Choosing moments to bound the energy of a six-site cluster with seven bonds in the Hubbard model

The six sites have one orbital each, and the seven bonds are 1–2–3–4–5, 2–5, 2–6 and 4–6. The Hamiltonian is H = −t Σ hᵢⱼ + U Σ nᵢ↑nᵢ↓, where hᵢⱼ = Σσ (c†ᵢσ cⱼσ + h.c.) hops along a bond. Here t = 1 and U = 2, so energies are in units of t.

E₀ is the lowest energy of this finite lattice model with four electrons. Which of 11 families of constraints raise a lower bound on it most cheaply?

Bounds are rounded outwards (lower ones down, upper ones up), and in the table of candidates, shares between 1.5% and 2% are rounded down. Unless stated otherwise, gaps and percentages come from the printed numbers.

The one-electron levels are ±2.558, ±0.677 and 0 (twice), so four free electrons close a shell below a gap of 0.677, at a total of −6.47. With the interaction, the best determinant found, which breaks spin symmetry with |n↑ − n↓| up to 0.60, gives E₀ ≤ −4.88132, and a numerical eigenvector of spin 0 over 225 determinants gives E₀ ≤ −5.14929. Their difference, 0.26797, serves as the correlation energy.

A ground state makes the matrix ⟨A†B⟩ positive semidefinite for A, B in any list of operators, and has ⟨A†(Σnᵢ − 4)⟩ = 0, so the least ⟨H⟩ under these conditions is a lower bound. The first list has 1, cᵢσ, nᵢ, nᵢ↑nᵢ↓, cᵢ↑cᵢ↓, the spins Sᵢ and their adjoints. Averaging over spin rotations and the six permutations of the sites that preserve H leaves 56 unknown moments, and the bound is −6.46966, which up to rounding is no better than dropping the interaction. No state has the optimal moments found. They make site 2 empty, single and double with probabilities p₀ = 0.000, p₁ = 1.000 and p₂ = 0.000, for which Cauchy–Schwarz limits √(⟨h₁₂⟩² + ⟨h₂₃⟩² + ⟨h₂₅⟩² + ⟨h₂₆⟩²) to √(8p₁)(√p₀ + √p₂) = 0.00, yet they have √(1.689² + 0.618² + 0.618² + 0.618²) = 2.00.

At site 4 the equations of motion are
  [c₄↑, H] = −c₃↑ − c₅↑ − c₆↑ + 2n₄↓c₄↑,
  [n₄↓c₄↑, H] = 2n₄↓c₄↑ − (n₄↓c₃↑ − S⁻₄c₃↓ + c†₃↓c₄↑c₄↓) − (n₄↓c₅↑ − S⁻₄c₅↓ + c†₅↓c₄↑c₄↓) − (n₄↓c₆↑ − S⁻₄c₆↓ + c†₆↓c₄↑c₄↓).
They suggest some of these 11 candidates, each taken together with adjoints, spin-rotated images and i ↔ j:
- Hubbard operators: nᵢ↓cᵢ↑ on the 6 sites
- hops: Σσ c†ᵢσ cⱼσ on the 7 bonds
- singlet pairs: cᵢ↑cⱼ↓ − cᵢ↓cⱼ↑ on the 7 bonds
- spin-dressed electrons: Sᶻᵢcⱼ↑ + S⁻ᵢcⱼ↓ on the 7 bonds
- charge-dressed electrons: nᵢcⱼ↑ on the 7 bonds
- pair-dressed holes: c†ⱼ↓cᵢ↑cᵢ↓ on the 7 bonds
- electron triples: cᵢ↑cᵢ↓cⱼ↑ on the 7 bonds
- spin twists: Sᵢ×Sⱼ on the 7 bonds
- distant spin dressings: Sᶻᵢcₖ↑ + S⁻ᵢcₖ↓ on the 7 pairs i, k two bonds apart
- three-site operators: the spin-½ parts of c†cc, one factor per site, on the 12 connected triples
- four-site density matrices: ρ ⪰ 0 on the 11 connected sets of four

Each round tries every candidate left. The table gives the share of the remaining gap that it closes, and in brackets the moments that it adds. Of those that close at least 2% and a third of the round's largest share, the best per added moment is kept. A row ends when its family is kept. We stop after five rounds. Figures for sets whose bounds aren't printed use unrounded values.

candidate | round 1 | round 2 | round 3 | round 4 | round 5
Hubbard operators | 72% (20)
hops | 27% (34) | 0% (28) | 0% (28) | 1% (22) | 10% (4)
singlet pairs | 31% (20) | 0% (14) | 0% (14) | 0% (14) | 9% (2)
spin-dressed electrons | 0% (45) | 62% (52)
charge-dressed electrons | 36% (45) | 22% (52) | 33% (69) | 25% (80) | 87% (34)
pair-dressed holes | 48% (40) | 7% (50) | 13% (65) | 19% (76) | 58% (34)
electron triples | 0% (38) | 0% (32) | 0% (28) | 0% (28) | 7% (3)
spin twists | 0% (6) | 0% (6) | 0% (6) | 0% (6) | 0% (6)
distant spin dressings | 0% (39) | 42% (41) | 49% (61)
three-site operators | 1.5% (224) | 13% (276) | 58% (310) | 70% (330)
four-site density matrices | 75% (1954) | 92% (1934) | 86% (1882) | 98% (1827) | 99% (1590)

round | added | moments | largest block | seconds for the kept set | E₀ ≥ | gap/correlation energy
1 | Hubbard operators | 76 | 10 | 0.03 | −5.51783 | 138%
2 | spin-dressed electrons | 128 | 20 | 0.05 | −5.28782 | 52%
3 | distant spin dressings | 189 | 29 | 0.1 | −5.21935 | 26%
4 | three-site operators | 519 | 71 | 1.2 | −5.17044 | 7.9%
5 | charge-dressed electrons | 553 | 81 | 1.1 | −5.15212 | 1.1%

The spin-dressed electrons work together with the Hubbard operators: they raise the bound by under 0.001 in round 1, but by 0.23001 in round 2. Once the Hubbard operators are in, the gain from pair-dressed holes falls from 0.632 to 0.026. Leaving one family out of the final set multiplies its gap by 87 (Hubbard operators), 25 (spin-dressed electrons), 4.3 (distant spin dressings), 19 (three-site operators) and 7.5 (charge-dressed electrons).

Here are some uncertified moments of the optima found, beside the symmetry-averaged trial state's. Spin correlations are left out where the energy needn't fix them yet.

moment | round 1 | round 2 | round 5 | trial state
⟨n₁⟩ | 0.834 | 0.846 | 0.974 | 0.986
⟨n₂⟩ | 0.785 | 0.844 | 0.964 | 0.974
⟨n₃⟩ | 0.548 | 0.507 | 0.389 | 0.379
⟨n₄⟩ | 0.737 | 0.790 | 0.894 | 0.901
⟨n₁↑n₁↓⟩ | 0.029 | 0.061 | 0.127 | 0.133
⟨n₂↑n₂↓⟩ | 0.083 | 0.118 | 0.168 | 0.172
⟨n₃↑n₃↓⟩ | 0.016 | 0.021 | 0.018 | 0.018
⟨n₄↑n₄↓⟩ | 0.057 | 0.083 | 0.139 | 0.143
⟨h₁₂⟩ | 1.248 | 1.246 | 1.495 | 1.517
⟨h₂₃⟩ | 0.680 | 0.703 | 0.621 | 0.615
⟨h₃₄⟩ | 0.889 | 0.861 | 0.924 | 0.931
⟨S₁·S₂⟩ | – | −0.229 | −0.370 | −0.382
⟨S₂·S₃⟩ | – | −0.077 | −0.046 | −0.045
⟨S₃·S₄⟩ | – | −0.101 | −0.101 | −0.102

With the multipliers checked in interval arithmetic, the families kept give −5.15212 ≤ E₀ ≤ −5.14929. For other values of U, here is the bracket with the first list and Hubbard operators, and the share of it that one more family closes. Families that would need 1800 moments or more in the original model are left out.

U | −8 | −2 | 1 | 4 | 8 | 16
E₀ ≤ | −17.986 | −8.507 | −5.726 | −4.599 | −4.191 | −3.899
E₀ ≥ | −18.413 | −8.688 | −5.826 | −5.229 | −4.962 | −4.719
hops | 0% | 0% | 0% | 0% | 0% | 0%
singlet pairs | 0% | 0% | 0% | 0% | 0% | 0%
spin-dressed electrons | 14% | 27% | 78% | 58% | 62% | 62%
charge-dressed electrons | 38% | 39% | 38% | 25% | 34% | 39%
pair-dressed holes | 22% | 22% | 15% | 10% | 14% | 11%
electron triples | 0% | 0% | 0% | 0% | 0% | 0%
spin twists | 0% | 0% | 0% | 0% | 0% | 0%
distant spin dressings | 19% | 43% | 59% | 39% | 34% | 24%
three-site operators | 18% | 43% | 26% | 16% | 22% | 19%